Cutting planes from counting electrons and coupling spins: the valence electrons of SiS⁻ at 4.95 Å

SiS⁻, with its nuclei 4.95 Å apart along z. We keep 11 electrons in 8 atom-centred combinations of ROHF/cc-pVDZ orbitals of the doublet, and freeze the other 20. They are 1 = s(S), 2 = s(Si), 3 = py(S), 4 = px(S), 5 = p(Si→S), 6 = p(S→Si), 7 = px(Si), 8 = py(Si).

H = Σ h_pq E_pq + ½ Σ (pq|rs)(E_pq E_rs − δ_qr E_ps), where E_pq = a_p†a_q + b_p†b_q, and a and b annihilate up and down electrons. Our bounds are for this finite model, defined by these rounded integrals, with h_pq = h_qp, (pq|rs) = (qp|rs) = (rs|pq) and all others zero. All energies are in millihartree.
h11 = −3518, h22 = −2216, h33 = −2930, h44 = −2931, h55 = −1907, h66 = −2947, h77 = −1851, h88 = −1895, h16 = −62, h25 = −121, h26 = 5, h47 = 1, h56 = 49
(11|11) = 519, (11|22) = 104, (11|33) = 467, (11|44) = 467, (11|55) = 115, (11|66) = 465, (11|77) = 104, (11|88) = 104, (22|22) = 404, (22|33) = 103, (22|44) = 103, (22|55) = 347, (22|66) = 109, (22|77) = 354, (22|88) = 371, (33|33) = 462, (33|44) = 410, (33|55) = 114, (33|66) = 409, (33|77) = 103, (33|88) = 104, (44|44) = 462, (44|55) = 114, (44|66) = 409, (44|77) = 103, (44|88) = 104, (55|55) = 340, (55|66) = 122, (55|77) = 303, (55|88) = 315, (66|66) = 460, (66|77) = 109, (66|88) = 110, (77|77) = 346, (77|88) = 319, (88|88) = 374
(13|13) = 102, (14|14) = 102, (16|16) = 100, (25|25) = 72, (27|27) = 75, (28|28) = 81, (34|34) = 26, (36|36) = 26, (46|46) = 26, (56|56) = 1, (57|57) = 19, (58|58) = 20, (78|78) = 20
(11|16) = −4, (11|25) = 15, (11|26) = −2, (11|38) = −1, (11|47) = −1, (11|56) = −10, (22|15) = −1, (22|16) = 12, (22|25) = −7, (22|26) = 1, (22|56) = −6, (33|16) = 1, (33|25) = 15, (33|26) = −1, (33|38) = −1, (33|56) = −8, (44|16) = 1, (44|25) = 15, (44|26) = −1, (44|47) = −1, (44|56) = −8, (55|15) = −1, (55|16) = 14, (55|25) = 13, (55|56) = −4, (66|16) = 6, (66|25) = 17, (66|26) = −1, (66|56) = −8, (77|15) = −1, (77|16) = 11, (77|25) = 3, (77|56) = −4, (88|15) = −1, (88|16) = 11, (88|25) = 4, (88|56) = −5
(12|16) = −1, (13|28) = 2, (13|36) = 1, (13|58) = 1, (14|27) = 2, (14|46) = 1, (14|57) = 1, (15|16) = −4, (16|25) = 3, (16|56) = 2, (25|26) = −3, (25|56) = 1, (27|46) = 1, (27|57) = 4, (28|36) = 1, (28|58) = 5, (35|36) = −1, (45|46) = −1, (58|68) = −1

How far can a lower bound on the energy E of the lowest doublet be raised by linear inequalities that can be derived by hand, with no new matrix conditions? The variational 2-RDM (two-electron reduced density matrix) lower bound, or bootstrap, is a semidefinite program. Its unknowns are the one- and two-body moments (expectation values), and it minimizes ⟨H⟩ under conditions that the true state meets. The moments that it finds, the minimizer, need not be those of any state. They can be taken real, and averaged over spin rotations and the changes of orbitals' signs that leave H unchanged. For an open shell, averaging over rotations makes the program smaller but the bound weaker. We start with the sum rules ⟨N⟩ = 11, ⟨E_pq N⟩ = 11⟨E_pq⟩ and ⟨S²⟩ = ¾, and with ⟨O†O⟩ ≥ 0 for every O that removes two electrons (the P condition), adds two (Q) or moves one (G). At each step we try several further conditions, and keep the cheapest that gains at least half as much as the best.

For orbital 1, say, α1 = a1†a1, β1 = b1†b1, α1′ = 1 − α1, n1 = E11, m1 = 2 − n1, q1 = n1 − 1, S1 is its spin, and z1, s1 and d1 project on zero, single and double occupation. A configuration lists the number of electrons in each orbital. The upper bound comes from a truncated configuration-interaction (CI) trial state, here CI in the configurations 22120211, 22121111, 22221110 and 20122211, at −16211.725. Its main configurations, with their weights rounded down, are 22120211 69.5%, 22121111 29.0%, 20122211 0.94%, 22221110 0.44%. We build several such states with the help of full CI, which is affordable here, and pick one with a small error. Full CI also guides the search, by showing how much is left to gain. Numbers are computed in floating point unless they are called proved. Proved bounds are rounded outwards. Unproved energies and gains can be off by 1 in their last digit, as we round them so that they add up. Working uses the printed numbers, an expectation value given without working uses the unrounded moments, and a 0 may be a small number rounded.

Step 1. P, Q and G give −16255.910, which leaves a gap of 44.185. We show a few of the moments, rounded, in units of 10⁻³. We mostly pick ones that differ a lot from the trial state's, or that a test below depends on.
moment | meaning | trial state | minimizer
n5 | electrons in p(Si→S) | 314 | 828
m2q8 | holes in s(Si) times excess electrons in py(Si) | 0 | 37
n5q8 | electrons in p(Si→S) times excess electrons in py(Si) | −4 | −380
q3m6 | excess electrons in py(S) times holes in p(S→Si) | 4 | 374
S2·S7 | spin correlation of s(Si) and px(Si) | 0 | 7
S5·S6 | spin correlation of p(Si→S) and p(S→Si) | −163 | −485
E82² | a pair from s(Si) to py(Si) | 0 | −122
Against the trial state, the minimizer changes the terms of H that move no electrons by −47.02. Among the others, it saves most on moving a pair from s(Si) to py(Si) (−9.91).

To find the numbered tests, we scan thousands of simple inequalities at the minimizer, and pick a few that it breaks, favouring short ones with a large estimated gain.

(1) X = α5 + β5 + α8 + β8 − β2′ − 1 takes integer values, so X(X − 1) ≥ 0.
⟨½X(X − 1)⟩ = ⟨1 + 2 β2′ − α5 − β5 − α8 − β8 − β2′α5 − β2′β5 − β2′α8 − β2′β8 + α5β5 + α5α8 + β5α8 + α5β8 + β5β8 + α8β8⟩ = 1000 + 2(22) − 414 − 414 − 352 − 352 − 15 − 11 − 20 − 20 + 3 + 149 + 75 + 75 + 149 + 4 = −99, which is impossible. The trial state gives 0.

(2) X = m4 + m6 − q3, or 5 less the electrons in py(S), px(S) and p(S→Si), takes integer values, so X² ≥ X.
⟨X⟩ = ⟨m4 + m6 − q3⟩ = 23 + 708 − 270 = 461
⟨X²⟩ = ⟨1 + m4 + m6 − s3 + 2 z4 + 2 z6 − 2 q3m4 − 2 q3m6 + 2 m4m6⟩ = 1000 + 23 + 708 − 730 + 2(0) + 2(1) − 2(23) − 2(374) + 2(11) = 231
⟨½X(X − 1)⟩ = ½(231) − ½(461) = −115, which is impossible. The trial state gives 0.

(3) The spin of px(Si) can couple to s(Si) only while that holds one electron, and S2·S7 is −¾ in a singlet and ¼ in a triplet. So S2·S7 ≤ ¼ s2.
⟨¼ s2 − S2·S7⟩ = ¼(3) − 7 = −6.25, which is impossible. The trial state gives 0.

A condition's cost is its number of Lagrange multipliers: one for an equation or inequality, and r(r + 1)/2 for each spin block with r rows, which makes 6304 for P, Q and G. Its gain is the rise in the bound when we add it and solve again.
condition | cost | gain
(1) alone | 1 | 1.296
(2) alone | 1 | 34.261
(3) alone | 1 | 0.120
(2) for every choice of orbitals | 56 | 34.265
(3) for every choice of orbitals | 56 | 0.611
(1) for every choice of orbitals | 168 | 4.855
We keep (2) alone, and the gap falls to 9.924.

Step 2. The unit is now 10⁻⁴.
moment | meaning | trial state | minimizer
q3 | excess electrons in py(S) | 44 | 3056
s3 | py(S) singly occupied | 9956 | 6943
z2 | s(Si) empty | 95 | 271
S2·S3 | spin correlation of s(Si) and py(S) | 0 | −68
E82² | a pair from s(Si) to py(Si) | 0 | −928

(4) The spin of s(Si) can't pair fully with py(S) and p(S→Si) at once. They have spin j ≤ 1, and its product with a spin ½ is at least −(j + 1)/2. So S2·(S3 + S6) ≥ −s2.
⟨s2 + S2·S3 + S2·S6⟩ = 28 + (−68) + (−47) = −87, which is impossible. The trial state gives 0.

(5) W = S2·S3 − 3 S2·S7 vanishes unless s(Si) has an unpaired electron. If only orbital 3 has one too, W ≥ −¾, and if only 7 has, W ≥ −¾. If both have, W is −½ in the quartet and ½ ± ½√13 in the doublets. So, rounding down, W ≥ −(11/8) s2.
⟨(11/8) s2 + S2·S3 − 3 S2·S7⟩ = (11/8)(28) + (−68) − 3(116) = −377.5, which is impossible. The trial state gives 0.

(6) The spin of py(Si) can couple to s(Si) only while that holds one electron. So S2·S8 ≤ ¼ s2.
⟨¼ s2 − S2·S8⟩ = ¼(28) − 68 = −61, which is impossible. The trial state gives 0.

condition | cost | gain
(4) alone | 1 | 0.071
(5) alone | 1 | 0.342
(6) alone | 1 | 0.171
(1) alone | 1 | 0.035
(6) for every choice of orbitals | 56 | 0.973
(4) for every choice of orbitals | 168 | 0.073
(1) for every choice of orbitals | 168 | 0.472
(5) for every choice of orbitals | 336 | 0.835
We keep (6) for every choice of orbitals, and the gap falls to 8.951.

Step 3.
moment | meaning | trial state | minimizer
q3 | excess electrons in py(S) | 44 | 3007
q7 | excess electrons in px(Si) | 0 | −650
q8 | excess electrons in py(Si) | −44 | −1882
s3 | py(S) singly occupied | 9956 | 6992
E82² | a pair from s(Si) to py(Si) | 0 | −704

(7) X = m2 − q7 − q8, or 4 less the electrons in s(Si), px(Si) and py(Si), takes integer values, so X² ≥ X.
⟨X⟩ = ⟨m2 − q7 − q8⟩ = 448 − (−650) − (−1882) = 2980
⟨X²⟩ = ⟨2 + m2 + 2 z2 − s7 − s8 − 2 m2q7 − 2 m2q8 + 2 q7q8⟩ = 20000 + 448 + 2(205) − 9342 − 8084 − 2(278) − 2(280) + 2(6) = 2328
⟨½X(X − 1)⟩ = ½(2328) − ½(2980) = −326, which is impossible. The trial state gives 95. Mixing in 326/421 ≈ 77% of the trial state would repair it, so alone it can close at most that much of the gap.

(8) X = α8 + β8 − β2′ takes integer values, so X(X − 1) ≥ 0.
⟨½X(X − 1)⟩ = ⟨β2′ − β2′α8 − β2′β8 + α8β8⟩ = 224 − 185 − 179 + 17 = −123, which is impossible. The trial state gives 0.

A triangle inequality says that the probabilities of an occupation pattern on three spin orbitals and of its opposite have a nonnegative sum.
condition | cost | gain
(7) alone | 1 | 0.306
(8) alone | 1 | 0.283
(7) for every choice of orbitals | 56 | 0.523
(8) for every choice of orbitals | 56 | 0.709
(1) for every choice of orbitals | 168 | 0.344
(5) for every choice of orbitals | 336 | 0.002
all triangle inequalities | 1120 | 0.709
The last addition has cut the gain of (5) for every choice of orbitals from 0.835 to 0.002. We keep (8) for every choice of orbitals, and the gap falls to 8.242.

Step 4.
moment | meaning | trial state | minimizer
q3 | excess electrons in py(S) | 44 | 2960
s3 | py(S) singly occupied | 9956 | 7039
m6q7 | holes in p(S→Si) times excess electrons in px(Si) | 0 | −567
n5m6 | electrons in p(Si→S) times holes in p(S→Si) | 2953 | 5154
E82² | a pair from s(Si) to py(Si) | 0 | −626
Against the trial state, the minimizer changes the terms of H that move no electrons by +5.71. Among the others, it saves most on moving a pair from s(Si) to py(Si) (−5.07), then an electron from s(Si) to p(Si→S) (−3.43), then an electron from py(S) to py(Si) (−2.22).

(9) X = n5 − m6 − q7 takes integer values, so X² ≥ X.
⟨X⟩ = ⟨n5 − m6 − q7⟩ = 5337 − 5012 − (−640) = 965
⟨X²⟩ = ⟨1 + n5 + m6 + 2 d5 + 2 z6 − s7 − 2 n5m6 − 2 n5q7 + 2 m6q7⟩ = 10000 + 5337 + 5012 + 2(111) + 2(32) − 9188 − 2(5154) − 2(−243) + 2(−567) = 491
⟨½X(X − 1)⟩ = ½(491) − ½(965) = −237, which is impossible. The trial state gives 95. So alone it can close at most 237/332 ≈ 71% of the gap.

condition | cost | gain
(9) alone | 1 | 0.033
(7) for every choice of orbitals | 56 | 0.150
(9) for every choice of orbitals | 168 | 0.033
all triangle inequalities | 1120 | 0.000
We keep (7) for every choice of orbitals, and the gap falls to 8.092.

Step 5.
moment | meaning | trial state | minimizer
q3 | excess electrons in py(S) | 44 | 2836
s3 | py(S) singly occupied | 9956 | 7162
S5·S6 | spin correlation of p(Si→S) and p(S→Si) | −1632 | −3107
S5·S7 | spin correlation of p(Si→S) and px(Si) | 683 | 1163
E82² | a pair from s(Si) to py(Si) | 0 | −683

(10) W = 3 S5·S6 − 5 S5·S7 vanishes unless p(Si→S) has an unpaired electron. If only orbital 6 has one too, W ≥ −9/4, and if only 7 has, W ≥ −5/4. If both have, W is −½ in the quartet and −3 or 4 in the doublets. So W ≥ −3 s5.
⟨3 s5 + 3 S5·S6 − 5 S5·S7⟩ = 3(4767) + 3(−3107) − 5(1163) = −835, which is impossible. The trial state gives 547. So alone it can close at most 835/1382 ≈ 60% of the gap.

condition | cost | gain
(10) alone | 1 | 0.126
(9) alone | 1 | 0.000
(9) for every choice of orbitals | 168 | 0.000
(10) for every choice of orbitals | 336 | 0.131
all triangle inequalities | 1120 | 0.000
We keep (10) alone, and the gap falls to 7.966.

Erdahl's T1 condition is ⟨O†O + OO†⟩ ≥ 0 for any sum O of products of three annihilators. The three-body terms cancel. T2 is like T1, but for products of a creator followed by two annihilators. T2′ extends T2 by letting each of its two squares add its own single annihilators, on any of the same orbitals, to O.
These five additions cost 170, and close 82% of the gap. Leaving out each addition in turn would lose 30.831, 1.277, 0.304, 0.261 and 0.126. For comparison, P, Q and G would leave 42.248 with all of T1 at a cost of 15792, or 40.648 with all of T2′ at a cost of 164856. On top of all of T2′, our inequalities would still gain 36.700, so it doesn't imply them all.

For the member of the multiplet with Sz = S, which S₊ annihilates, instead of the average over rotations, P, Q and G alone would cost 18200 and leave an energy gap of 43.520.

For the conditions that we kept, the Lagrange multipliers write H as a constant plus terms with nonnegative expectation values (a sum-of-squares certificate, too long to print). Rounding them and the trial state, checking in exact arithmetic and rounding the result outwards proves −16219.692 ≤ E ≤ −16211.725.
Evaluating the certificate in the trial state shows where the remaining gap is, rounded so as to add up: 0.625 in P, 2.530 in Q, 4.489 in G, 0.173 in (7) for every choice of orbitals and 0.149 in (10). The other conditions have under 0.001 each. Full CI gives −16213.428, so 1.703 of the gap is the trial state's own error.